Kambe's coupling scheme for a Heisenberg magnet on a bow tie

Site i has spin sᵢ and spin vector Sᵢ (ħ = 1). Find the lowest eigenvalue E₀, and the fields h at which the magnetization jumps when −hΣᵢ Sᵢᶻ is added, for
  (a) H = −S₁·S₂ + 2S₁·S₅ + 2S₂·S₅ + 4S₃·S₄ + 2S₃·S₅ + 2S₄·S₅, with spin 1 on sites 1, 2, 3 and 4; 1/2 on site 5
  (b) H = S₁·S₂ + 2S₁·S₅ + 2S₂·S₅ + 6S₃·S₄ + 2S₃·S₅ + 2S₄·S₅, with spin 1/2 on sites 1, 2, 3 and 4; 1 on site 5
  (c) H = 4S₁·S₂ + 3S₁·S₅ + 3S₂·S₅ − S₃·S₄ + 3S₃·S₅ + 3S₄·S₅, with all spins 1/2
  (d) H = 2S₁·S₂ + S₁·S₅ + S₂·S₅ + 4S₃·S₄ + S₃·S₅ + S₄·S₅, with all spins 1/2

(a) Let A = S₁ + S₂, B = S₃ + S₄, C = A + B, S = C + S₅. Then
  H = −S₁·S₂ + 4S₃·S₄ + 2C·S₅ = −(1/2)A² + 2B² − C² + S² − 27/4.
These squares commute, a group of spin p has the square p(p + 1), and only the triangle rule ties their spins. For each spin of each group, keep the least sum of the terms within it, with the spins of its two parts that reach it:
  For A, spin 0 gives 0; 1 gives −1; 2 gives −3
  For B, spin 0 gives 0; 1 gives 4; 2 gives 12
  For C, spin 0 from (0, 0) gives 0; 1 from (1, 0) gives −1 − 2 = −3; 2 from (2, 0) gives −3 − 6 = −9; 3 from (2, 1) gives −3 + 4 − 12 = −11; 4 from (2, 2) gives −3 + 12 − 20 = −11
  For S, spin 1/2 from (1, 1/2) gives −3 + 3/4 = −9/4; 3/2 from (2, 1/2) gives −9 + 15/4 = −21/4; 5/2 from (3, 1/2) gives −11 + 35/4 = −9/4; 7/2 from (3, 1/2) gives −11 + 63/4 = 19/4; 9/2 from (4, 1/2) gives −11 + 99/4 = 55/4

So E₀ = −21/4 − 27/4 = −12, at total spin 3/2. Minimizing each square separately would give −29, 142% too low. The slopes of the lower convex hull of the last line are the fields: the magnetization jumps to 5/2 at h = 3, to 7/2 at h = 7 and to 9/2 at h = 9.

(b) With the same groups,
  H = S₁·S₂ + 6S₃·S₄ + 2C·S₅ = (1/2)A² + 3B² − C² + S² − 29/4.
The least partial sums are
  For A, spin 0 gives 0; 1 gives 1
  For B, spin 0 gives 0; 1 gives 6
  For C, spin 0 from (0, 0) gives 0; 1 from (1, 0) gives 1 − 2 = −1; 2 from (1, 1) gives 1 + 6 − 6 = 1
  For S, spin 0 from (1, 1) gives −1; 1 from (1, 1) gives −1 + 2 = 1; 2 from (1, 1) gives −1 + 6 = 5; 3 from (2, 1) gives 1 + 12 = 13

So E₀ = −1 − 29/4 = −33/4, at total spin 0. Minimizing each square separately would give −53/4, 61% too low. The magnetization jumps to 1 at h = 2, to 2 at h = 4 and to 3 at h = 8.

(c) With the same groups,
  H = 4S₁·S₂ − S₃·S₄ + 3C·S₅ = 2A² − (1/2)B² − (3/2)C² + (3/2)S² − 27/8.
The least partial sums are
  For A, spin 0 gives 0; 1 gives 4
  For B, spin 0 gives 0; 1 gives −1
  For C, spin 0 from (0, 0) gives 0; 1 from (0, 1) gives −1 − 3 = −4; 2 from (1, 1) gives 4 − 1 − 9 = −6
  For S, spin 1/2 from (1, 1/2) gives −4 + 9/8 = −23/8; 3/2 from (2, 1/2) gives −6 + 45/8 = −3/8; 5/2 from (2, 1/2) gives −6 + 105/8 = 57/8

So E₀ = −23/8 − 27/8 = −25/4, at total spin 1/2. Minimizing each square separately would give −49/4, 96% too low. The magnetization jumps to 3/2 at h = 5/2 and to 5/2 at h = 15/2.

(d) With the same groups,
  H = 2S₁·S₂ + 4S₃·S₄ + C·S₅ = A² + 2B² − (1/2)C² + (1/2)S² − 39/8.
The least partial sums are
  For A, spin 0 gives 0; 1 gives 2
  For B, spin 0 gives 0; 1 gives 4
  For C, spin 0 from (0, 0) gives 0; 1 from (1, 0) gives 2 − 1 = 1; 2 from (1, 1) gives 2 + 4 − 3 = 3
  For S, spin 1/2 from (0, 1/2) gives 3/8; 3/2 from (1, 1/2) gives 1 + 15/8 = 23/8; 5/2 from (2, 1/2) gives 3 + 35/8 = 59/8

So E₀ = 3/8 − 39/8 = −9/2, at total spin 1/2. Minimizing each square separately would give −15/2, 67% too low. The magnetization jumps to 3/2 at h = 5/2 and to 5/2 at h = 9/2.